Building the Kantorovich potential of three electrons on 13 sites of a honeycomb lattice

A finite lattice model has three electrons, at most one per site. Along two unit vectors at 60°, the sites are A (2,0), B (5,0), C (1,1), D (3,1), E (4,1), F (1,2), G (2,2), H (4,2), J (0,3), K (2,3), L (3,3), M (0,4), P (1,4):

   A     B
  C   D E
   F G   H
  J   K L
   M P

The softened Coulomb pair energy 120/√(r² + 2) is rounded to w = 69, 54, 49, 40, 36, 32, 31, 28, 26, 25 at squared distances r² = 1, 3, 4, 7, 9, 12, 13, 16, 19, 21. The mean occupations are ρ = A 0.2, B 0.1, C 0.3, D 0.2, E 0.1, F 0.3, G 0.2, H 0.1, J 0.4, K 0.2, L 0.2, M 0.4, P 0.3. A plan is a mixture of configurations (lists of occupied sites) with these means, and V is the least mean repulsion of any plan. No quantum state with these occupations has less.

The pair energies are
   B  C  D  E  F  G  H  J  K  L  M  P
A 36 69 54 40 54 49 32 40 36 31 32 31
B    31 54 69 32 40 54 26 36 40 25 28
C       49 36 69 54 31 54 40 32 40 36
D          69 54 69 54 40 54 49 36 40
E             40 54 69 32 49 54 31 36
F                69 36 69 54 40 54 49
G                   49 54 69 54 49 54
H                      31 54 69 32 40
J                         49 36 69 54
K                            69 54 69
L                               40 54
M                                  69

Given any potential u on the sites, call a configuration's repulsion minus its sum of u its net energy. If c is the lowest of the 286 net energies, averaging gives V ≥ c + Σ u_i ρ_i. Start from the potential of ρ less the one unit of charge nearest the site (its own first), rounded: u = A 72, B 59, C 82, D 89, E 72, F 101, G 103, H 69, J 92, K 96, L 77, M 86, P 88. The lowest is BFP, with c = 109 − 59 − 101 − 88 = −139, so V ≥ −139 + 259.9 = 120.9.

If every lowest configuration has at most k electrons in a set S, but ρ(S) > k, raising u on S by δ gains δ(ρ(S) − k), until a fuller configuration ties. Each step scans many sets for an S with a large gain. It lists the configurations that are lowest, then one that ties with them soonest and its present net energy.
1. S = ACDEGJM has ρ = 1.8 but gets none from BFP. AJK has 2 there, at 125 − 72 − 92 − 96 = −135, so δ = 4/2 = 2. Now u = (74, 59, 84, 91, 74, 101, 105, 69, 94, 96, 77, 88, 88), c = −139, V ≥ 124.5.
2. S = FGHJLM has ρ = 1.6 but gets 1 from AJK, BFP, CEM, DJP. AJL has 2 there, at 107 − 74 − 94 − 77 = −138, so δ = 1. Now u = (74, 59, 84, 91, 74, 102, 106, 70, 95, 96, 78, 89, 88), c = −140, V ≥ 125.1.
3. S = CDFGKL has ρ = 1.4 but gets 1 from AJK, AJL, BFP, BGJ, BGM, CEM, CHM, DJP, EFM. CDM has 2 there, at 125 − 84 − 91 − 89 = −139, so δ = 1. Now u = (74, 59, 85, 92, 74, 103, 107, 70, 95, 97, 79, 89, 88), c = −141, V ≥ 125.5.
4. S = CFGJKMP has ρ = 2.1 but gets at most 2 from AJK, AJL, BFP, BGJ, BGM, CDM, CEM, CHM, CLM, DJK, DJL, DJP, EFM. CGM has 3 there, at 143 − 85 − 107 − 89 = −138, so δ = 3. Now u = (74, 59, 88, 92, 74, 106, 110, 70, 98, 100, 79, 92, 91), c = −147, V ≥ 125.8.
5. S = ADFGHL has ρ = 1.2 but gets at most 1 from AJK, BFP, BGJ, BGM, CDM, CEM, CGM, CHM, CLM, DJK, DJP, EFM. AGM has 2 there, at 130 − 74 − 110 − 92 = −146, so δ = 1. Now u = (75, 59, 88, 93, 74, 107, 111, 71, 98, 100, 80, 92, 91), c = −148, V ≥ 126.
6. S = EGHKLP has ρ = 1.1 but gets at most 1 from 15 configurations. EFP has 2 there, at 125 − 74 − 107 − 91 = −147, so δ = 1. Now u = (75, 59, 88, 93, 75, 107, 112, 72, 98, 101, 81, 92, 92), c = −149, V ≥ 126.1.

The lowest configurations can now be mixed into ρ, and such a plan attains the bound:
probability | configuration | repulsion | sum of u
0.2 | AJK | 40 + 36 + 49 = 125 | 274
0.2 | CLM | 32 + 40 + 40 = 112 | 261
0.1 | BGJ | 40 + 26 + 54 = 120 | 269
0.1 | CGM | 54 + 40 + 49 = 143 | 292
0.1 | DFP | 54 + 40 + 49 = 143 | 292
0.1 | DJP | 40 + 40 + 54 = 134 | 283
0.1 | EFP | 40 + 36 + 49 = 125 | 274
0.1 | FHM | 36 + 54 + 32 = 122 | 271
Hence V = 0.2·125 + 0.2·112 + 0.1·120 + 0.1·143 + 0.1·143 + 0.1·134 + 0.1·125 + 0.1·122 = 126.1, which is 74.04 below the mean field, Σ_{i<j} w_ij ρ_i ρ_j = 200.14. Relative to that 74.04, the gap was 7.0% initially, 2.2% after step 1, 0.81% after step 3 and 0.14% after step 5.

An error in the potential leaves the bound valid, at this price:
change | a lowest configuration | change in c | change in Σ u_i ρ_i | loss
u_J + 5 | AJK | −5 | 2 | 3
u_J − 5 | AGM | 0 | −2 | 2
u_F + 5 | BFP | −5 | 1.5 | 3.5
u_F − 5 | AGM | 0 | −1.5 | 1.5
u_D + 5 | DFP | −5 | 1 | 4
u_D − 5 | AGM | 0 | −1 | 1
u_L + 5 | CLM | −5 | 1 | 4
u_L − 5 | AGM | 0 | −1 | 1